The scattering parameter of the finite-range potential (1 − r)²(2 + r) in four dimensions, ℓ = 0, bounded by its Born series

In the continuum in four dimensions, H = −∇² + g v(r) (ħ = 1, mass ½), with v(r) = (1 − r)²(2 + r) for r < 1 and v = 0 beyond. At zero energy and ℓ = 0 the radial function R approaches 1 − a/r². How tightly do N Born terms confine a at g = −9.9 and g = 100, and what changes with ℓ = 1?

Bounds are rounded outwards (lower ones down, upper ones up), as is the limit on the eigenvalues x, but coefficients in formulas go to the nearest. Percentages, except shares of μ, come from the printed numbers.

Expand R = Σ(−g)ⁿfₙ from the free solution f₀ = 1. Later orders are bounded and solve −fₙ₊₁″ − 3fₙ₊₁′/r = v fₙ with fₙ₊₁′(1) = −2fₙ₊₁(1). Then a = m₀g − m₁g² + m₂g³ − …, with mₙ = fₙ₊₁(1).

v f₀ = 2 − 3r + r³
f₁ = 1/10 − r²/4 + r³/5 − r⁵/35
m₀ = 3/140 ≈ 0.02142857
v f₁ = 1/5 − 3r/10 − r²/2 + 5r³/4 − 3r⁴/5 − 43r⁵/140 + 2r⁶/7 − r⁸/35
f₂ = 137/19600 − r²/40 + r³/50 + r⁴/48 − r⁵/28 + r⁶/80 + 43r⁷/8820 − r⁸/280 + r¹⁰/4200
m₁ = 29/25200 ≈ 0.001150794
m₂ = 209291/3078768000, m₃ ≈ 4.091890×10⁻⁶, m₄ ≈ 2.473801×10⁻⁷, m₅ ≈ 1.497163×10⁻⁸, m₆ ≈ 9.063369×10⁻¹⁰

These are moments of a positive measure μ on the eigenvalues x of the Birman–Schwinger kernel K = √v (−∇²)⁻¹ √v, and a = ∫ g dμ/(1 + gx). Here Tr K = 1/10 = 0.1 and Tr K² = 39/9800 ≈ 0.0039796, which exceeds each x², so 0 < x < 1/15.8. For g > −15.8, Jensen's inequality for dμ shows that (3g/140)/(1 + 29g/540) is below a for repulsion and above it for attraction. For x dμ it gives a ≤ 3g/140 − (29g²/25200)/(1 + 0.0590712g). For (1 − 15.8x)dμ, whose mean is (m₁ − 15.8m₂)/(m₀ − 15.8m₁) ≈ 0.0236376, it gives a ≥ 0.00518100g/(1 + 0.0236376g) + 0.0162476g/(1 + 5g/79). With m₀m₂ − m₁² ≈ 1.3236×10⁻⁷, m₀m₃ − m₁m₂ ≈ 9.4538×10⁻⁹ and m₁m₃ − m₂² ≈ 8.7802×10⁻¹¹, the two-point Gauss rule sharpens the first formula to (3g/140 + 0.000379703g²)/(1 + 0.0714232g + 0.000663344g²). Decimals are shown rounded, while these formulas, the Born sums and the bounds use unrounded ones. The tables use such rules for N moments, fixing nodes at the ends of the range as needed (Radau, Lobatto), and gaps are relative to a as found by direct integration.

At g = −9.9 the sector has no bound state, since 9.9 < 15.8:
N | Born sum | lower | upper | gap
1 | −0.2121 | −0.569 | −0.212 | 73%
2 | −0.3249 | −0.515 | −0.452 | 13%
3 | −0.3909 | −0.4978 | −0.4837 | 2.9%
4 | −0.4302 | −0.4921 | −0.48872 | 0.69%
5 | −0.4537 | −0.48915 | −0.4888957 | 0.052%
6 | −0.4678 | −0.488920 | −0.48890497 | 0.0031%
Direct integration (uncertified) gives −0.48890515, so the four-term sum misses by 12% and the Gauss rule by 0.038%.

At g = 100 the series diverges, its radius being below m₀/m₁ ≈ 18.62:
N | Born sum | lower | upper | gap
1 | 2.143 | 0.292 | 2.15 | 455%
2 | −9.365 | 0.336 | 0.573 | 58%
3 | 58.61 | 0.375 | 0.477 | 25%
4 | −350.6 | 0.4020 | 0.449 | 12%
5 | 2123 | 0.4034 | 0.4108 | 1.8%
6 | −12850 | 0.40805 | 0.4103 | 0.55%
7 | 77790 | 0.40810 | 0.408352 | 0.062%
Direct integration (uncertified) gives 0.408297, so the upper bound has 87% of the slack at N = 4. The hard sphere's a ≤ 1 beats the upper bound up to N = 1.

With ℓ = 1, R approaches r − a/r³, R/r = Σ(−g)ⁿfₙ, f₀ = 1 and −fₙ₊₁″ − 5fₙ₊₁′/r = v fₙ with fₙ₊₁′(1) = −4fₙ₊₁(1):
v f₀ = 2 − 3r + r³
f₁ = 1/20 − r²/6 + r³/7 − r⁵/45
m₀ = 1/252 ≈ 0.003968254
v f₁ = 1/10 − 3r/20 − r²/3 + 117r³/140 − 3r⁴/7 − 19r⁵/90 + 22r⁶/105 − r⁸/45
f₂ = 13/8400 − r²/120 + r³/140 + r⁴/96 − 13r⁵/700 + r⁶/140 + 19r⁷/6930 − 11r⁸/5040 + r¹⁰/6300
m₁ = 1/15840 ≈ 0.00006313131
m₂ ≈ 1.251584×10⁻⁶, m₃ ≈ 2.643779×10⁻⁸
Now Tr K = 1/20 = 0.05 and Tr K² = 1/1680 ≈ 0.00059524, so 0 < x < 1/40. For g > −40, (16796g/7423251)/(1 + 0.00905608g) + 0.00170563g/(1 + g/40) ≤ a ≤ g/252 − (g²/15840)/(1 + 0.0198251g). At g = −9.9 that is −0.047046 ≤ a ≤ −0.046984, around the integrated −0.04701078, a gap of 0.13% instead of 2.9%. The Gauss rule (g/252 + 0.0000416233g²)/(1 + 0.0263982g + 0.000104571g²) gives a ≤ −0.04701011. Numerically, the largest x is 1/45.71 instead of 1/16.52, and its share of μ 62% instead of 86%.